A one-dimensional cluster A₂BC with contact forces

The real line holds two bosons A of mass 1, one particle B of mass 1 and one particle C of mass 2. H = Σpᵢ²/2mᵢ + Σgᵢⱼδ(xᵢ − xⱼ) over six pairs (ħ = 1), where g(AA) = −3, g(AB) = 0, g(AC) = −1 and g(BC) = −4. Is A₂BC stable, and where is the bottom E of its spectrum?

Decimal bounds, including those on the margin of stability, are rounded outwards (lower ones down, upper ones up). Percentages come from the printed bounds.

A pair of reduced mass μ has the cusp exp(−κ|x|), with κ = −μg: κ(AA) = 3 × 1/2 = 3/2, κ(AB) = 0 × 1/2 = 0, κ(AC) = 1 × 2/3 = 2/3 and κ(BC) = 4 × 2/3 = 8/3. So A₂ is bound at −½ × 3/2 × 3 = −9/4, AC is bound at −½ × 2/3 × 1 = −1/3 and BC is bound at −½ × 8/3 × 4 = −16/3.

Hall–Post: the internal kinetic energy is the sum of the pairs' relative ones with weights (mᵢ + mⱼ)/5, and each weight divides that pair's energy. That gives E ≥ −(9/4)/(2/5) − 2 × (1/3)/(3/5) − (16/3)/(3/5) = −125/8 = −15.6250.

Barta: E is at least the least Hψ/ψ of any positive ψ. The product ψ of the six cusps cancels every δ, and decays in each gap at the rate a = Σκ of the pairs spanning it. With vᵢ = −∂ᵢ ln ψ/mᵢ, the six orderings up to reflection have
ordering | a | v | Hψ/ψ = −Σ½mv² | probability
AABC | 13/6, 4/3, 4 | −13/6, 5/6, −8/3, 2 | −169/72 − 25/72 − 32/9 − 4 = −41/4 | 13/51
AACB | 13/6, 4/3, 8/3 | −13/6, 5/6, −2/3, 8/3 | −169/72 − 25/72 − 4/9 − 32/9 = −241/36 | 13/34
ABAC | 13/6, 29/6, 4 | −13/6, −8/3, 5/6, 2 | −169/72 − 32/9 − 25/72 − 4 = −41/4 | 104/1479
ABCA | 13/6, 29/6, 13/6 | −13/6, −8/3, 4/3, 13/6 | −169/72 − 32/9 − 16/9 − 169/72 = −361/36 | 64/493
ACAB | 13/6, 29/6, 8/3 | −13/6, −4/3, 13/6, 8/3 | −169/72 − 16/9 − 169/72 − 32/9 = −361/36 | 52/493
BAAC | 8/3, 29/6, 4 | −8/3, −13/6, 5/6, 2 | −32/9 − 169/72 − 25/72 − 4 = −41/4 | 169/2958
The least value, in AABC, ABAC and BAAC, proves E ≥ −41/4 = −10.2500. The probabilities go as 1/Πa, and averaging gives E ≤ −601/68 ≤ −8.8382.

The v need not be a gradient. Squaring ∂ᵢ + mᵢvᵢ proves E ≥ −max Σ½mv² whenever the separation speeds of two neighbours, before and after their exchange, add up to at least −2g: 6 for AA, 0 for AB, 2 for AC and 8 for BC. The optimum rounds to this, with v reversed and negated in mirror images.
ordering | v | Σ½mv²
AABC | −2.3, 0.7, −2.22, 1.91 | 9.0023
AACB | −2.53, 0.47, −0.6, 3.27 | 9.01735
ABAC | −2.11, −2.37, 0.55, 1.96 | 9.02735
ABCA | −1.92, −2.67, 1.33, 1.92 | 9.01975
ACAB | −2.18, −1.18, 1.89, 2.64 | 9.03945
BAAC | −2.41, −2.15, 0.85, 1.85 | 8.99905
In AACB, for instance, AA has 2 × 3 = 6, AC has −1.07 + 3.07 = 2 with ACAB and CB has 3.87 + 4.13 = 8 with AABC. Hence E ≥ −9.03945.

For an upper bound, let the rate in a gap depend freely on the two groups that it separates: a = 2.2 for A–ABC, 3 for B–A₂C, 3.9 for C–A₂B, 1.7 for A₂–BC and 4.8 for AB–AC.
ordering | probability | v | Σ½mv² | contacts Σga
AABC | 0.2499 | −2.2, 0.5, −2.2, 1.95 | 8.768 | −6.6 − 15.6 = −22.2
AACB | 0.3248 | −2.2, 0.5, −0.65, 3 | 7.468 | −6.6 − 1.7 − 12 = −20.3
ABAC | 0.0885 | −2.2, −2.6, 0.9, 1.95 | 10.01 | −3.9
ABCA | 0.1569 | −2.2, −2.6, 1.3, 2.2 | 9.910 | −19.2 − 2.2 = −21.4
ACAB | 0.1150 | −2.2, −1.3, 1.8, 3 | 10.23 | −2.2 − 4.8 = −7
BAAC | 0.0649 | −3, −1.8, 0.9, 1.95 | 10.33 | −14.4 − 3.9 = −18.3
The unrounded entries give E ≤ −8.9324, and sums of 3, 8 and 24 such functions, with identical particles told apart and then symmetrized, give −8.9485, −8.9662 and −8.9729 (1.3 s).

Against E ≤ −8.9729, relative gaps are 74% for Hall–Post, 14% for Barta and 0.49% for the unrounded v, whose bound is −9.0165 (20 ms). Uncertified, the optimum's multipliers (and the trial state) give probability 0.285 (0.309) to AACB, 0.243 (0.241) to AABC and 0.179 (0.168) to ABCA, the trial state's three likeliest orderings, while ⟨δ⟩ is 1.63 (1.62) for AA, 0.92 (0.95) for AB, 1.21 (1.19) for AC and 2.68 (2.68) for BC.

The same bound on the fragments gives thresholds of −91/12 for A₂ + BC, at least −5.7054 for A + ABC, at least −3.5539 for B + A₂C, at least −2.2501 for C + A₂B and −1/3 for AB + AC. So A₂BC is stable, by at least 1.3895 and at most 1.4332, against A₂ + BC.